C₂¹⁰⁺ at a bond length of 0.2: a two-sided bound from Temple's inequality, with a James–Coolidge function

Electrons 1 and 2 move around two fixed nuclei on the z axis: A, of charge 6, at z = −0.1, and B, of charge 6, at z = 0.1. Electron 1's distances from them are a₁ and b₁, electron 2's are a₂ and b₂, u is the distance between the electrons, and ∇ acts on the coordinates of both. E is the ground-state energy. In atomic units, without the constant Coulomb energy between A and B,
  H = −∇²/2 + V, with V = −6/a₁ − 6/a₂ − 6/b₁ − 6/b₂ + 1/u.
The task is to bound E from both sides, without a basis set. Proved bounds are rounded outwards at each step, starting from unrounded values, and the window comes from the printed bounds.

Use the prolate spheroidal coordinates λ₁ = (a₁ + b₁)/0.2 and μ₁ = (a₁ − b₁)/0.2, let p₁ = λ₁² − μ₁², and likewise for electron 2, so that V = 1/u − 120λ₁/p₁ − 120λ₂/p₂. The ground state is unique and positive, so it is a function of λ₁, μ₁, λ₂, μ₂ and u that is symmetric in 1 and 2, and even when μ₁ and μ₂ both change sign. With Δ = ∇²,
  |∇λ₁|² = 100(λ₁² − 1)/p₁, |∇μ₁|² = 100(1 − μ₁²)/p₁, |∇u|² = 2, Δλ₁ = 200λ₁/p₁, Δμ₁ = −200μ₁/p₁, Δu = 4/u,
  ∇λ₁·∇u = (λ₁(p₁ − λ₂² − μ₂² + 100u²) + 2λ₂μ₁μ₂)/(2up₁),
  ∇μ₁·∇u = −(μ₁(−p₁ − λ₂² − μ₂² + 100u²) + 2λ₁λ₂μ₂)/(2up₁),
and likewise with 1 and 2 exchanged. The other products of gradients are 0.

Let E₁ be the next level among states of this form. On these states (H − E)(H − E₁) ≥ 0, as no level lies between. For a trial state with mean ⟨H⟩ < E₁ and variance σ² = ⟨H²⟩ − ⟨H⟩², that gives
  ⟨H⟩ − σ²/(E₁ − ⟨H⟩) ≤ E ≤ ⟨H⟩ (Temple's inequality).
E₁ may be replaced by a proved lower bound that is still above ⟨H⟩, but not by a variational estimate, which is too high. So first bound E₁ from below.

Leaving out the repulsion can only lower each level, and leaves sums of two orbital energies. The two orbitals have opposite angular momenta about the axis, and a larger angular momentum costs more. The lowest such state of this form is 1σg², and every other is at least as high as 1σg2σg, 1σu² or 1πu².

To bound the orbital energies from below, let T = (k² − ∇²)/2 for one electron, and let −U be its attraction to the nuclei. By the Birman–Schwinger principle, it has as many levels below −k²/2 as kT⁻¹U has eigenvalues above k. For one nucleus of charge Z, that operator's eigenvalues are Z/n, and its eigenfunctions are the Sturmians of shell n, which are hydrogen-like orbitals that all have the exponent k. Keep the shells n ≤ N on each nucleus, and raise its other eigenvalues to Z/(N + 1). The result is the constant 12/(N + 1) plus an operator of finite rank, whose eigenvalues come from the Sturmians' overlaps, such as (1 + kR) exp(−kR) for two 1s Sturmians a distance R apart. Solving for k, separately for each parity in x, y and z, gives these lower bounds:
  orbital | N = 1 | N = 2 | N = 3
  1σg | −51.92 | −49.83 | −49.38
  2σg | −18.01 | −15.43 | −14.98
  1σu | −26.53 | −22.38 | −21.64
  1πu | −18.01 | −16.92 | −16.81
Those for N = 3 were verified in interval arithmetic. They give −64.36 for 1σg2σg, −43.28 for 1σu² and −33.62 for 1πu², which proves E₁ ≥ −64.36.

Now take ψ = P exp(−S), with P a polynomial and S = α(λ₁ + λ₂). Then
  Hψ = (WP + ∇S·∇P − ΔP/2) exp(−S), with W = V + ΔS/2 − |∇S|²/2.
If every term of P has a factor 1 + u/2 or u², the pole 1/u cancels. The variance is the mean square of Hψ/ψ − ⟨H⟩, the deviation of the local energy. The tables of regions show where that is large, but do not steer the search. Each round screens the unused terms in a fixed list of 42, with rough integrals and exponents. It shortlists the three that look best and, at random, up to three that look poorer, optimizes these more accurately, and keeps whichever gives the least σ². From round 4 on, it also keeps the runner-up, not counting near-ties, if that cuts σ² by a further 12% or so. For each state that is kept, P is optimized again after S is rounded. These rounds are only computed, and the last state is then treated rigorously.

Start with S = 0.95(λ₁ + λ₂) and P = 1 + u/2.
Then ⟨H⟩ ≈ −92.5 and σ² ≈ 190. Temple's correction is about 190/28 ≈ 6.8.

Round 1. Of five regions, which may overlap, these have the largest shares of the variance:
  region | probability | share of σ² | mean deviation there
  an electron within 0.05 of a nucleus | 9% | 56% | −19
  μ₁μ₂ > 0.4 | 8% | 22% | −15
  μ₁μ₂ < −0.4 | 10% | 21% | −12
With the parameters that minimize σ² for each shortlisted term:
  term | its coefficient | ⟨H⟩ | σ²
  (1 + u/2)(μ₁² + μ₂²) | 0.18 | −93.16 | 5.49
  (1 + u/2)(λ₁μ₁³μ₂ + λ₂μ₁μ₂³) | no gain (meaning under about 1%)
  (1 + u/2)(λ₁μ₁² + λ₂μ₂²) | 0.16 | −92.94 | 37.1
  (1 + u/2)(λ₁μ₂² + λ₂μ₁²) | 0.067 | −93.07 | 38.4
Keep (1 + u/2)(μ₁² + μ₂²). Rounded, S = 0.91(λ₁ + λ₂) and P = (1 + u/2)(1 + 0.18(μ₁² + μ₂²)).
Then ⟨H⟩ ≈ −93.15 and σ² ≈ 5.5. Temple's correction is about 5.5/29 ≈ 0.19.

Round 2. Of five regions, which may overlap, these have the largest shares of the variance:
  region | probability | share of σ² | mean deviation there
  an electron within 0.05 of a nucleus | 9% | 23% | 0.3
  an electron over 0.3 from both nuclei | 17% | 24% | 1.8
  μ₁μ₂ > 0.4 | 10% | 22% | −1.6
With the parameters that minimize σ² for each shortlisted term:
  term | its coefficient | ⟨H⟩ | σ²
  u² | −0.55 | −93.19 | 2.70
  u³ | −0.66 | −93.18 | 3.89
  u²(λ₁ + λ₂) | −0.069 | −93.19 | 3.54
  μ₁²μ₂²(1 + u/2) | 0.031 | −93.16 | 4.86
  μ₁μ₂u³ | no gain
Keep u². Rounded, S = 0.9(λ₁ + λ₂) and P = (1 + u/2)(1 + 0.18(μ₁² + μ₂²)) − 0.5u².
Then ⟨H⟩ ≈ −93.19 and σ² ≈ 2.8. Temple's correction is about 2.8/29 ≈ 0.097.

Round 3. Of five regions, which may overlap, these have the largest shares of the variance:
  region | probability | share of σ² | mean deviation there
  an electron within 0.05 of a nucleus | 10% | 43% | 0.3
  an electron over 0.3 from both nuclei | 16% | 18% | 0.9
  μ₁μ₂ > 0.4 | 11% | 28% | −0.3
With the parameters that minimize σ² for each shortlisted term:
  term | its coefficient | ⟨H⟩ | σ²
  (1 + u/2)(λ₁μ₁²μ₂² + λ₂μ₁²μ₂²) | 0.0072 | −93.19 | 2.26
  (1 + u/2)(μ₁⁴μ₂² + μ₁²μ₂⁴) | 0.014 | −93.19 | 1.98
  μ₁²μ₂²(1 + u/2) | 0.031 | −93.19 | 2.06
  (1 + u/2)(μ₁³μ₂ + μ₁μ₂³) | no gain
  (1 + u/2)(λ₁λ₂μ₁² + λ₁λ₂μ₂²) | −0.0015 | −93.19 | 2.65
Keep (1 + u/2)(μ₁⁴μ₂² + μ₁²μ₂⁴). Rounded, S = 0.9(λ₁ + λ₂) and P = (1 + u/2)(1 + 0.175(μ₁² + μ₂²) + 0.014(μ₁⁴μ₂² + μ₁²μ₂⁴)) − 0.5u².
Then ⟨H⟩ ≈ −93.19 and σ² ≈ 2.0. Temple's correction is about 2.0/29 ≈ 0.069.

Round 4. Of five regions, which may overlap, these have the largest shares of the variance:
  region | probability | share of σ² | mean deviation there
  an electron within 0.05 of a nucleus | 10% | 33% | 0.5
  an electron over 0.3 from both nuclei | 16% | 23% | 0.9
  μ₁μ₂ > 0.4 | 11% | 21% | within ±0.05
With the parameters that minimize σ² for each shortlisted term:
  term | its coefficient | ⟨H⟩ | σ²
  u²(μ₁² + μ₂²) | −0.087 | −93.19 | 1.80
  (1 + u/2)(λ₁μ₁μ₂ + λ₂μ₁μ₂) | −0.0030 | −93.19 | 1.91
  (1 + u/2)(λ₁μ₁²μ₂² + λ₂μ₁²μ₂²) | no gain
  (1 + u/2)(λ₁² + λ₂²) | −0.0031 | −93.20 | 1.71
  (1 + u/2)(λ₁μ₁³μ₂ + λ₂μ₁μ₂³) | no gain
  (1 + u/2)(λ₁³ + λ₂³) | −0.00036 | −93.20 | 1.82
The table's best two together give σ² ≈ 1.31.
Keep (1 + u/2)(λ₁² + λ₂²) and u²(μ₁² + μ₂²). Rounded, S = 0.885(λ₁ + λ₂) and P = (1 + u/2)(1 + 0.18(μ₁² + μ₂²) + 0.016(μ₁⁴μ₂² + μ₁²μ₂⁴) − 0.004(λ₁² + λ₂²)) − 0.4u² − 0.13u²(μ₁² + μ₂²).
Then ⟨H⟩ ≈ −93.20 and σ² ≈ 1.3. Temple's correction is about 1.3/29 ≈ 0.045.

Round 5. Of five regions, which may overlap, these have the largest shares of the variance:
  region | probability | share of σ² | mean deviation there
  an electron within 0.05 of a nucleus | 10% | 27% | 0.3
  an electron over 0.3 from both nuclei | 16% | 24% | 0.2
  μ₁μ₂ > 0.4 | 11% | 19% | 0.5
With the parameters that minimize σ² for each shortlisted term:
  term | its coefficient | ⟨H⟩ | σ²
  u³(μ₁² + μ₂²) | 0.24 | −93.201 | 1.23
  u³ | 0.57 | −93.202 | 0.944
  (1 + u/2)(λ₁λ₂μ₁² + λ₁λ₂μ₂²) | no gain
  (1 + u/2)(λ₁μ₁μ₂³ + λ₂μ₁³μ₂) | −0.0012 | −93.199 | 1.29
  u³(λ₁ + λ₂) | 0.045 | −93.202 | 1.00
  u²(λ₁² + λ₂²) | 0.0089 | −93.203 | 0.970
Keep u³. Rounded, S = 0.88(λ₁ + λ₂) and P = (1 + u/2)(1 + 0.18(μ₁² + μ₂²) + 0.015(μ₁⁴μ₂² + μ₁²μ₂⁴) − 0.0057(λ₁² + λ₂²)) − 0.65u² − 0.16u²(μ₁² + μ₂²) + 0.6u³.
Then ⟨H⟩ ≈ −93.202 and σ² ≈ 0.97. Temple's correction is about 0.97/29 ≈ 0.033.

Round 6. With the parameters that minimize σ² for each shortlisted term:
  term | its coefficient | ⟨H⟩ | σ²
  (1 + u/2)(λ₁μ₁μ₂³ + λ₂μ₁³μ₂) | −0.0018 | −93.202 | 0.897
  (1 + u/2)(λ₁³ + λ₂³) | 0.00084 | −93.204 | 0.800
Two more, within 2% of the best, are left out of the table.
Keep (1 + u/2)(λ₁³ + λ₂³). Rounded, S = 0.87(λ₁ + λ₂) and P = (1 + u/2)(1 + 0.176(μ₁² + μ₂²) + 0.015(μ₁⁴μ₂² + μ₁²μ₂⁴) − 0.011(λ₁² + λ₂²) + 0.0008(λ₁³ + λ₂³)) − 0.6u² − 0.17u²(μ₁² + μ₂²) + 0.5u³.
Then ⟨H⟩ ≈ −93.204 and σ² ≈ 0.81. Temple's correction is about 0.81/29 ≈ 0.028.

Round 7. Of five regions, which may overlap, these have the largest shares of the variance:
  region | probability | share of σ² | mean deviation there
  an electron within 0.05 of a nucleus | 10% | 37% | 0.2
  an electron over 0.3 from both nuclei | 15% | 20% | −0.2
  μ₁μ₂ > 0.4 | 11% | 24% | 0.7
With the parameters that minimize σ² for each shortlisted term:
  term | its coefficient | ⟨H⟩ | σ²
  (1 + u/2)(λ₁μ₁μ₂ + λ₂μ₁μ₂) | −0.0042 | −93.205 | 0.662
  (1 + u/2)(λ₁μ₂² + λ₂μ₁²) | −0.0057 | −93.204 | 0.694
  (1 + u/2)(λ₁μ₁⁴ + λ₂μ₂⁴) | 0.0026 | −93.203 | 0.750
One more, within 2% of the best, is left out of the table.
Keep (1 + u/2)(λ₁μ₁μ₂ + λ₂μ₁μ₂). Rounded, S = 0.87(λ₁ + λ₂) and P = (1 + u/2)(1 + 0.177(μ₁² + μ₂²) + 0.015(μ₁⁴μ₂² + μ₁²μ₂⁴) − 0.0105(λ₁² + λ₂²) + 0.0008(λ₁³ + λ₂³) − 0.004(λ₁μ₁μ₂ + λ₂μ₁μ₂)) − 0.65u² − 0.2u²(μ₁² + μ₂²) + 0.5u³.
Then ⟨H⟩ ≈ −93.205 and σ² ≈ 0.68. Temple's correction is about 0.68/29 ≈ 0.023.

Round 8. With the parameters that minimize σ² for each shortlisted term:
  term | its coefficient | ⟨H⟩ | σ²
  (1 + u/2)(λ₁μ₁³μ₂ + λ₂μ₁μ₂³) | −0.0017 | −93.205 | 0.653
  (1 + u/2)(μ₁⁴ + μ₂⁴) | 0.0045 | −93.205 | 0.577
  (1 + u/2)(λ₁μ₂² + λ₂μ₁²) | −0.0047 | −93.205 | 0.593
  (1 + u/2)(λ₁μ₁²μ₂² + λ₂μ₁²μ₂²) | −0.0016 | −93.205 | 0.655
  (1 + u/2)(λ₁ + λ₂) | 0.059 | −93.206 | 0.474
The table's best two together give σ² ≈ 0.409.
Keep (1 + u/2)(λ₁ + λ₂) and (1 + u/2)(μ₁⁴ + μ₂⁴). Rounded, S = 0.9(λ₁ + λ₂) and P = (1 + u/2)(1 + 0.193(μ₁² + μ₂²) + 0.015(μ₁⁴μ₂² + μ₁²μ₂⁴) − 0.02(λ₁² + λ₂²) + 0.0016(λ₁³ + λ₂³) − 0.0043(λ₁μ₁μ₂ + λ₂μ₁μ₂) + 0.054(λ₁ + λ₂) + 0.004(μ₁⁴ + μ₂⁴)) − 0.75u² − 0.14u²(μ₁² + μ₂²) + 0.5u³.
Then ⟨H⟩ ≈ −93.205 and σ² ≈ 0.42. Temple's correction is about 0.42/29 ≈ 0.014.

Round 9. Of five regions, which may overlap, these have the largest shares of the variance:
  region | probability | share of σ² | mean deviation there
  an electron within 0.05 of a nucleus | 10% | 27% | within ±0.05
  an electron over 0.3 from both nuclei | 15% | 30% | −0.5
  μ₁μ₂ > 0.4 | 10% | 19% | −0.1
With the parameters that minimize σ² for each shortlisted term:
  term | its coefficient | ⟨H⟩ | σ²
  u²(μ₁³μ₂ + μ₁μ₂³) | no gain
  μ₁²μ₂²(1 + u/2) | 0.027 | −93.206 | 0.343
  u⁴ | −0.65 | −93.206 | 0.360
  (1 + u/2)(λ₁μ₁²μ₂² + λ₂μ₁²μ₂²) | 0.0058 | −93.206 | 0.362
The table's best two together give σ² ≈ 0.301.
Keep μ₁²μ₂²(1 + u/2) and u⁴. Rounded, S = 0.9(λ₁ + λ₂) and P = (1 + u/2)(1 + 0.188(μ₁² + μ₂²) + 0.004(μ₁⁴μ₂² + μ₁²μ₂⁴) − 0.0207(λ₁² + λ₂²) + 0.00174(λ₁³ + λ₂³) − 0.004(λ₁μ₁μ₂ + λ₂μ₁μ₂) + 0.056(λ₁ + λ₂) + 0.008(μ₁⁴ + μ₂⁴) + 0.025μ₁²μ₂²) − 0.9u² − 0.14u²(μ₁² + μ₂²) + 1.1u³ − 0.6u⁴.
Then ⟨H⟩ ≈ −93.206 and σ² ≈ 0.31. Temple's correction is about 0.31/29 ≈ 0.011.

Round 10. With the parameters that minimize σ² for each shortlisted term:
  term | its coefficient | ⟨H⟩ | σ²
  λ₁λ₂(1 + u/2) | −0.0031 | −93.206 | 0.264
  (1 + u/2)(λ₁μ₂² + λ₂μ₁²) | no gain
  (1 + u/2)(λ₁²μ₁μ₂ + λ₂²μ₁μ₂) | 0.0011 | −93.206 | 0.285
One more, within 2% of the best, is left out of the table.
Keep λ₁λ₂(1 + u/2). Rounded, S = 0.9(λ₁ + λ₂) and P = (1 + u/2)(1 + 0.19(μ₁² + μ₂²) + 0.004(μ₁⁴μ₂² + μ₁²μ₂⁴) − 0.021(λ₁² + λ₂²) + 0.0017(λ₁³ + λ₂³) − 0.0045(λ₁μ₁μ₂ + λ₂μ₁μ₂) + 0.063(λ₁ + λ₂) + 0.008(μ₁⁴ + μ₂⁴) + 0.025μ₁²μ₂² − 0.0028λ₁λ₂) − 0.98u² − 0.15u²(μ₁² + μ₂²) + 1.3u³ − 0.6u⁴.
Then ⟨H⟩ ≈ −93.206 and σ² ≈ 0.27. Temple's correction is about 0.27/29 ≈ 0.0093.
One more round still finds a gain, but only 10 rounds were planned, so stop here.

For the last state kept, Neumann's expansion of 1/u reduces the integrals to one dimension, where they were enclosed in interval arithmetic. One term of (Hψ)² has a factor 1/u², which that expansion can't treat. It is the square of a vector's component along the line between the electrons, and where they are close it was bounded by the whole vector's square, which adds a little to the variance. The result is ⟨H⟩ ≈ −93.206312 and σ² ≤ 0.278. Temple's correction is at most 0.278/28.8 ≤ 0.00966, which proves −93.21598 ≤ E ≤ −93.20631, a window of 0.0097.